Cutting octacene into fragments: lower bounds in the Hubbard model

The molecule is C₃₄H₂₀, with the SMILES c1ccc2cc3cc4cc5cc6cc7cc8ccccc8cc7cc6cc5cc4cc3cc2c1. Its 34 carbons, numbered in that order, have one π orbital each, and the 41 bonds are 1–2–…–34, 1–34, 4–33, 6–31, 8–29, 10–27, 12–25, 14–23 and 16–21. The Hamiltonian is H = −t Σ hᵢⱼ + U Σ nᵢ↑nᵢ↓, where hᵢⱼ = Σσ (c†ᵢσ cⱼσ + h.c.) hops along a bond. Here t = 1 and U = 8, so energies are in units of t.

We bound E₀, the lowest energy of this finite lattice model with 34 π electrons, using interacting pieces of at most six atoms.

Bounds are rounded outwards (lower ones down, upper ones up, after a tiny safety margin that can shift even round values). Gaps and percentages come from the printed numbers.

From above, the best determinant found, which breaks spin symmetry with |n↑ − n↓| up to 0.94, gives −10.016 and a matrix-product state of bond dimension 300 gives E₀ ≤ −12.694, with a hopping energy of −24.2. For a lower bound, put xᵢ = nᵢ − 1 and qᵢ = xᵢ²/2. Since Σxᵢ = 0, the on-site terms equal 8Σqᵢ. If H is cut into pieces, E₀ is at least the sum of their lowest eigenvalues, each taken over all electron numbers N and spins S (Anderson's bound).

Start with the connected triples. Each term is shared equally among those of the 62 pieces that contain it. Like pieces share a row.

piece | how many | N, S | energy ≥
−(1/2)(h₁₂ + h₂₃) + (8/3)(q₁ + q₂) + 2q₃ | 4 | 3, 1/2 | −0.52816
−(1/2)h₁,₃₄ − (1/3)h₃₃,₃₄ + (8/3)q₁ + (8/7)q₃₃ + 2q₃₄ | 4 | 3, 1/2 | −0.46843
−(1/3)(h₃₄ + h₄₅) + 2q₃ + (8/7)q₄ + 1.6q₅ | 4 | 3, 1/2 | −0.38227
−(1/3)h₃₄ − (1/4)h₄,₃₃ + 2q₃ + (8/7)(q₄ + q₃₃) | 4 | 3, 1/2 | −0.32391
−(1/3)(h₄₅ + h₅₆) + (8/7)(q₄ + q₆) + 1.6q₅ | 12 | 3, 1/2 | −0.40758
−(1/3)h₄₅ − 0.25h₄,₃₃ + (8/7)(q₄ + q₃₃) + 1.6q₅ | 24 | 3, 1/2 | −0.34649
−(1/3)(h₅₆ + h₆₇) + 1.6(q₅ + q₇) + (8/7)q₆ | 10 | 3, 1/2 | −0.40122

So E₀ ≥ −4×0.52816 − 4×0.46843 − 4×0.38227 − 4×0.32391 − 12×0.40758 − 24×0.34649 − 10×0.40122 = −24.03000. The pieces' ground states disagree: ⟨h₃₄⟩ is 0.76 in {2, 3, 4} but 1.07 in {3, 4, 33} (the symmetry-averaged trial state has 0.55), and ⟨q₆⟩ is 0.038 in {6, 30, 31} but 0.096 in {5, 6, 7} (the trial state has 0.050). Moving a little of a term to the piece where it contributes the higher energy raises the sum.

The next table tunes the shares, then adds a free-electron piece that spans the whole graph (its minimum is −Σ|one-electron levels|), and then lets overlapping pieces trade terms Sᵢ·Sⱼ, xᵢxⱼ and longer hops that cancel in the sum.

pieces | how many | atoms in each | equal | tuned | free piece | trades | gap/hopping energy | seconds
bonds | 41 | 2 | −38.70 | −38.53 | −34.20 | −34.20 | 89% | 2.2
stars (an atom and its neighbours) | 34 | 3–4 | −21.36 | −16.45 | −16.45 | −16.24 | 15% | 5.0
connected triples | 62 | 3 | −24.03 | −20.18 | −20.18 | −20.16 | 31% | 4.7
hexagons | 8 | 6 | −17.16 | −17.15 | −17.15 | −17.14 | 18% | 7.0
connected sets of four | 104 | 4 | −22.83 | −16.09 | −16.09 | −15.28 | 11% | 46
bonds with all their neighbours | 41 | 4–6 | −20.02 | −14.92 | −14.92 | −14.48 | 7.4% | 61

For the bonds with all their neighbours, the three steps remove 70%, 0% and 6% of the equal shares' gap. The stars end above the hexagons, although the latter have up to six atoms.

Here is a whole certificate on the bonds with all their neighbours, with the shares from the column “tuned” rounded. Three pieces are left with no terms. Copies are images under the symmetries of H. A piece's slack is its mean in the symmetry-averaged trial state less its bound.

piece | copies | N, S | energy ≥ | slack
−0.01(h₁₂ + h₃₄) − 0.02h₂₃ + 0.01q₁ + 0.13q₂ + 0.12q₃ | 4 | 4, 0 | −0.019 | 0.003
−0.98h₁₂ − 0.52(h₁,₃₄ + h₂₃) + 7.38(q₁ + q₂) + 0.46(q₃ + q₃₄) | 2 | 4, 0 | −0.784 | 0.079
−0.46h₁,₃₄ − 0.41h₄,₃₃ − 0.54h₃₂,₃₃ − 0.9h₃₃,₃₄ + 0.48q₁ − 0.08q₄ + 1.14q₃₂ + 6.7q₃₃ + 7.28q₃₄ | 4 | 4, 0 or 6, 0 | −0.825 | 0.118
−0.09(h₃₄ + h₄,₃₃) − 0.16h₄₅ − 0.06h₅₆ + 0.14q₃ + 1.26q₄ + 1.13q₅ − 0.03q₆ + 0.08q₃₃ | 4 | 4, 1 or 6, 1 | −0.144 | 0.024
0.02(q₄ + q₃₃) | 2 | 2, 0 or 2, 1 | −0.001 | 0.003
−0.3h₄₅ − 0.74h₅₆ − 0.44h₆₇ − 0.34h₆,₃₁ + 0.02q₄ + 5.36q₅ + 5.38q₆ + 0.84q₇ + 0.15q₃₁ | 4 | 5, 1/2 | −0.663 | 0.106
−0.2h₅₆ − 0.33h₆₇ − 0.16h₆,₃₁ − 0.12h₇₈ + 0.37q₅ + 2.47q₆ + 2.31q₇ − 0.06q₈ + 0.12q₃₁ | 4 | 4, 1 or 6, 1 | −0.296 | 0.050
0.01(q₆ + q₃₁) | 2 | 2, 0 or 2, 1 | −0.001 | 0.002
−0.23h₆₇ − 0.61h₇₈ − 0.38h₈₉ − 0.29h₈,₂₉ − 0.1q₆ + 4.34q₇ + 4.58q₈ + 0.71q₉ + 0.22q₂₉ | 4 | 5, 1/2 | −0.547 | 0.088
−0.27h₇₈ − 0.43h₈₉ − 0.21h₈,₂₉ − 0.16h₉,₁₀ + 0.51q₇ + 3.2q₈ + 3.02q₉ − 0.07q₁₀ + 0.15q₂₉ | 4 | 5, 1/2 | −0.393 | 0.064
−0.19h₈₉ − 0.52h₉,₁₀ − 0.32h₁₀,₁₁ − 0.25h₁₀,₂₇ − 0.09q₈ + 3.66q₉ + 3.88q₁₀ + 0.61q₁₁ + 0.19q₂₇ | 4 | 4, 1 or 6, 1 | −0.465 | 0.076

So E₀ ≥ −4×0.019 − 2×0.784 − 4×0.825 − 4×0.144 − 2×0.001 − 4×0.663 − 4×0.296 − 2×0.001 − 4×0.547 − 4×0.393 − 4×0.465 = −14.980. The slacks of all copies add up to 2.284, which is this certificate's gap up to rounding, and 21% of that lies in the piece on {1, 4, 32, 33, 34} and its images. The best entry in the table of all the cuts gives −14.48 ≤ E₀ ≤ −12.694.